Seven quantum particles joined as a network of 10 bonds: bounds from springs

Seven distinguishable particles of mass 1, except that numbers 3 and 5 have mass 4, move in the three-dimensional continuum at zero total momentum. They are bonded along 13, 23, 24, 25, 34, 36, 45, 46, 56, 57, and H = Σpᵢ²/2mᵢ + Σ_bonds v(r), with ħ = 1. Bound the ground-state energy E for v = ln r and v = r⁴.

Bounds are rounded outwards (lower ones down, upper ones up), and the constants in their formulas in the safe direction. Percentages come from the printed numbers.

If the kinetic energy is at least Σap², with each p conjugate to its bond, then E is at least the sum of the lowest levels e(a) of ap² + v. The naive split divides each particle's 1/2m equally among its bonds. Any springs kr²/2 on the bonds give a split that wastes nothing: if their ground state has ⟨r²⟩ = (3/2)D on a bond, then a = kD²/2 and p = Σₗ⟨rₗ·r⟩pₗ/⟨r²⟩ (optimized Hall–Post). In the tables D, a and e are rounded down in turn, and sums count each bond of a row. For k = 1 the normal modes' z = ω² solve (2z − 1)(2z − 3)(z − 3)(z − 5)(4z² − 16z + 13) = 0, and are 0.500, 1.13, 1.50, 2.87, 3, 5, so Σω = ΣD ≈ 8.66.
bonds | naive a | D | a
13, 57 | 1/2 + 1/32 = 17/32 | 1.10114 | 0.60625
23, 25, 36, 56 | 1/6 + 1/32 = 19/96 | 0.77777 | 0.30246
24, 46 | 1/6 + 1/8 = 7/24 | 0.95949 | 0.46031
34, 45 | 1/32 + 1/8 = 5/32 | 0.71270 | 0.25397

For v = ln r, scaling gives e(a) ≥ 1.04433 + (ln a)/2. The best springs obey k ∝ 1/D, solved by iteration (0.06 s) and rounded.
bond | naive e | e at k = 1 | tuned k | D | a | e
13 (×2) | 0.7280 | 0.7940 | 0.47 | 1.5966 | 0.5990 | 0.7880
23 (×4) | 0.2343 | 0.4464 | 0.9 | 0.8346 | 0.3134 | 0.4641
24 (×2) | 0.4282 | 0.6564 | 0.71 | 1.0600 | 0.3988 | 0.5846
34 (×2) | 0.1161 | 0.3590 | 1 | 0.7515 | 0.2823 | 0.4119
Summing over bonds gives E ≥ 3.4818 (naive), 5.4044 (k = 1) and 5.4254 (tuned k). Parabolas α + 0.787 kr²/2 that touch v lie above it, so envelope theory gives Σα + (3/2)Σω ≤ −2.4941 + 11.2712 × √0.787, and E ≤ 7.5050. A Gaussian with variances sD has ⟨H⟩ ≤ 2.8178/s + 5 ln s + 3.5274, so E ≤ 5.6600 at s = 0.564. Write it as exp(−ρ²/4s). Any function of this hyperradius ρ sees at most −0.62618∇² + 10 ln ρ − 10.641 in 18 dimensions, the operator that reproduces those terms, so E ≤ 5.6145.
Thus 5.4254 ≤ E ≤ 5.6145. Relative to ⟨T⟩ = 5, the three splits fall short by 43%, 4.2% and 3.8%, and the envelope misses by 38%. Tuning the springs closes 10% of the gap left at k = 1.

For v = r⁴, scaling gives e(a) ≥ 3.79967 a^(2/3). The best springs obey k ∝ D, solved by iteration (0.07 s) and rounded.
bond | naive e | e at k = 1 | tuned k | D | a | e
13 (×2) | 2.492 | 2.7217 | 1 | 1.10341 | 0.60875 | 2.7292
23 (×4) | 1.290 | 1.7120 | 0.78 | 0.86723 | 0.29331 | 1.6773
24 (×2) | 1.671 | 2.2652 | 0.94 | 1.03855 | 0.50693 | 2.4157
34 (×2) | 1.102 | 1.5238 | 0.73 | 0.80037 | 0.23381 | 1.4420
Summing over bonds gives E ≥ 15.690 (naive), 19.8694 (k = 1) and 19.8830 (tuned k). Parabolas α + 3.53 kr²/2 that touch v lie below it, so envelope theory gives Σα + (3/2)Σω ≥ −5.660 + 12.050 × √3.53, and E ≥ 16.979. A Gaussian with variances sD has ⟨H⟩ ≤ 3.0127/s + 133.23 s², so E ≤ 20.135 at s = 0.224. Functions of its hyperradius see at most −0.66949∇² + 0.37009 ρ⁴ in 18 dimensions, so E ≤ 20.069.
Thus 19.8830 ≤ E ≤ 20.069. Relative to the best upper bound, the three splits fall short by 22%, 0.99% and 0.93%, and the envelope misses by 15%. Tuning the springs closes 7% of the gap left at k = 1.